Barta's bound for the Heisenberg model on an 8-site fragment of the square lattice

For 8 spins 1/2, H = Σ Sᵢ·Sⱼ over 9 bonds: 1–2, 1–4, 2–3, 2–5, 3–6, 4–5, 5–6, 5–7, 7–8. Bound the lowest energy E with total Sᶻ = 0, and the step from E to the lowest energy with Sᶻ = 1.

Bounds are rounded outwards (lower ones down, upper ones up) unless marked “about”. Errors and the step's range come from the printed bounds.

Rotating the sublattice {1,3,5,8} by π about z (Marshall) makes every exchange element −1/2, so E ≥ min Hψ/ψ for any ψ > 0 on the 70 configurations with 4 spins down. By Lieb–Mattis the ground state has spin (4 − 4)/2 = 0, so E is its energy. If a counts antiparallel bonds, ψ = 1 has Hψ/ψ = 2.25 − a. As a is at most 9 and averages 9×2×4×4/(8×7) = 36/7, −6.75 ≤ E ≤ −2.892.

Take ψ = tᵃ with t = 1.33. Exchanging an antiparallel bond's spins adds −½t^(the change in a) to the diagonal energy. The worst configuration at each a:
a | configurations | down spins of the worst | Hψ/ψ
9 | 2 | {2,4,6,7} | −2.25 − ½(t⁻¹ + 2t⁻² + 2t⁻³ + 3t⁻⁴ + t⁻⁵) ≥ −4.216
8 | 2 | {1,3,5,7} | −1.75 − ½(t + 4t⁻² + 3t⁻³) ≥ −4.184
7 | 4 | {2,3,4,7} | −1.25 − ½(t² + 3t⁻¹ + 3t⁻²) ≥ −4.111
6 | 16 | {3,4,5,7} | −0.75 − ½(t² + 2t + 1 + t⁻¹ + t⁻²) ≥ −4.124
5 | 26 | {1,2,3,7} | −0.25 − ½(t³ + 2t² + 1 + t⁻¹) ≥ −4.072
4 | 12 | {4,5,6,7} | 0.25 − ½(t⁵ + 2t² + t) ≥ −4.265
3 | 8 | {1,2,3,4} | 0.75 − ½(t³ + 2t²) ≥ −2.196
So E ≥ −4.265. Raising t worsens the row a = 4, and lowering it a = 9. Numerically, those values of a hold 2.8% and 29% of the true state's weight.

For comparison, H is the sum of the stars of 1, 2 and 4 bonds around {1,3,5,8}, with the minima −(1 + 2)/4, −(2 + 2)/4 and −(4 + 2)/4, so E ≥ −0.75 − 2×1 − 1.5 = −4.25.

The eigenvector certifies −3.97214 ≤ E ≤ −3.97213. Barta's and Rayleigh's bounds, each optimized, with parameters counted after symmetry and errors relative to that upper end:
  tᵃ (1 parameter): −4.229 (6.5%) and −3.772 (5.0%)
  a factor per bond (6 parameters): −4.094 (3.1%) and −3.961 (0.28%)
  + pairs at distance 2 (12 parameters): −3.991 (0.48%) and −3.97161 (0.013%)
  + all pairs (12 parameters): −3.991 (0.48%) and −3.97161 (0.013%)
Rayleigh's best t is about 1.500, and at its unrounded value Barta's bound is about −6.5.

With 3 spins down, such functions give [−3.372, −3.2748]. So by them alone the singlet–triplet gap lies between −3.372 + 3.97161 = 0.59961 and −3.2748 + 3.991 = 0.7162. That sector's eigenvector certifies [−3.28144, −3.28143], and the two eigenvectors narrow the difference to [0.69069, 0.69071].